Glauber dynamics of a lattice gas on the two-leg ladder

Every site of the two-leg ladder (each site has 2 leg bonds and 1 rung bond) has a particle (●) or none (○). A configuration's weight has a factor 1/2 per leg bond with both ends occupied, 0 per rung bond with both ends occupied and 3 per particle. At rate 1 each site is redrawn given the rest. Bound the generator's least nonzero decay rate Δ, for all large periodic systems whose length is a multiple of 6 cells.

All bounds and ranges are rounded outwards (lower limits down, upper ones up). The percentage width comes from the printed bounds.

Dobrushin's bound. A one-site difference between two coupled copies heals at rate 1. It spreads to a neighbour no faster than its influence, the total variation by which it changes that neighbour's law. So Δ ≥ 1 − Σ influence. Throughout, outside neighbours are treated as independent, even if shared or adjacent, which only adds cases. A site's law, as one neighbour (the partner) changes, with one row for each value of its odds:
other neighbours | odds ●:○ without the partner | P(●) if the partner is ●, ○ | influence
leg bond:
leg ●, rung ● | 0:1 | 0, 0 | 0
leg ●, rung ○ | 3:2 | 3/7, 3/5 | 6/35
leg ○, rung ○ | 3:1 | 3/5, 3/4 | 3/20
rung bond:
leg ●● | 3:4 | 0, 3/7 | 3/7
leg ●○ | 3:2 | 0, 3/5 | 3/5
leg ○○ | 3:1 | 0, 3/4 | 3/4
Here 1 − (2·6/35 + 1·3/4) is about −0.093, so it fails.

Pairs. Minus the generator is a sum H of projectors hₓ = 1 − (conditional average over site x), which commute unless adjacent, so H² ≥ H + Σ{h,h′} over bonds. Also {h,h′} ≥ −c(h + h′), with c the two sites' maximal correlation given the rest. The largest distinct values:
bond | their odds without each other | joint weights | c²
leg | 3:2, 3:2 | [[9,12], [12,8]] | 72²/(21·20·21·20) = 36/1225
rung | 3:1, 3:1 | [[0,3], [3,1]] | 9²/(3·4·3·4) = 9/16
So the largest c on each bond equals the largest influence, and this gains nothing on Dobrushin.

The coefficient of h may depend on the other sites, which h leaves alone. An exact check shows {h,h′} + ah + a′h′ ≥ 0 with these a, listed by the site's odds without its partner, for partner ●, ○ (a dash where h vanishes):
leg bond: 3:2 → 0.233, 0.107; 3:1 → 0.187, 0.072
rung bond: 3:4 → –, 0.429; 3:2 → –, 0.601; 3:1 → –, 0.751
Over its bonds, a site's a add up to 2·0.233 + 0.429 = 0.895 amid leg ●●, rung ○; 0.107 + 0.187 + 0.601 = 0.895 amid leg ●○, rung ○; 2·0.072 + 0.751 = 0.895 amid leg ○○, rung ○. The largest possible sum is 0.895, so Δ ≥ 0.105.

Clusters. A semidefinite program shares the products in H² among the bonds and the connected sets of k sites, so that each set's Σb{h,h′} + Σah is ≥ 0 for every boundary. Then Δ ≥ 1 − Σa, summed over the sets that contain a site.
k | shapes | boundary cases | Δ ≥ (each a constant) | Δ ≥ (each a depends on the neighbours) | unknowns in the latter | seconds
2 | 2 | 11 | fails (≈ −0.093) | 0.107 | 7 | 0.02
3 | 2 | 40 | 0.0454 | 0.154 | 30 | 0.06
4 | 5 | 113 | 0.137 | 0.179 | 73 | 0.3
5 | 6 | 316 | 0.153 | 0.183 | 158 | 2
Without the positive products of non-neighbours, k = 5 gives 0.158.

Upper bound. Δ ≤ ⟨H²⟩/⟨H⟩ for any test function. Take Σεₓuₓ, with u = 1, 0 on ●, ○ and ε alternating in sign. With dₓ = hₓuₓ, the ratio is 1 + 2Σ_bonds Re(ε*ε′)⟨dd′⟩/Σ_sites |ε|²⟨d²⟩. Each average lies between its extremes over all boundary conditions of a surrounding patch:
patch | ⟨d²⟩ | ⟨dd′⟩ leg | ⟨dd′⟩ rung | Δ ≤
6 sites (0.01 s) | 0.12 to 0.139 | 0.0088 to 0.0156 | 0.0785 to 0.0802 | 0.309
10 sites (0.02 s) | 0.127 to 0.133 | 0.0102 to 0.0118 | 0.0792 to 0.0794 | 0.252
14 sites (0.03 s) | 0.129 to 0.131 | 0.0109 to 0.0114 | 0.079285 to 0.079293 | 0.229
20 sites (0.7 s) | 0.1301 to 0.1305 | 0.01107 to 0.01111 | 0.079288 to 0.079289 | 0.223
Per cell, the last is 1 + (−4·0.01107 − 2·0.079288)/(2·0.1305). So 0.183 ≤ Δ ≤ 0.223, a width of 18% of the upper bound.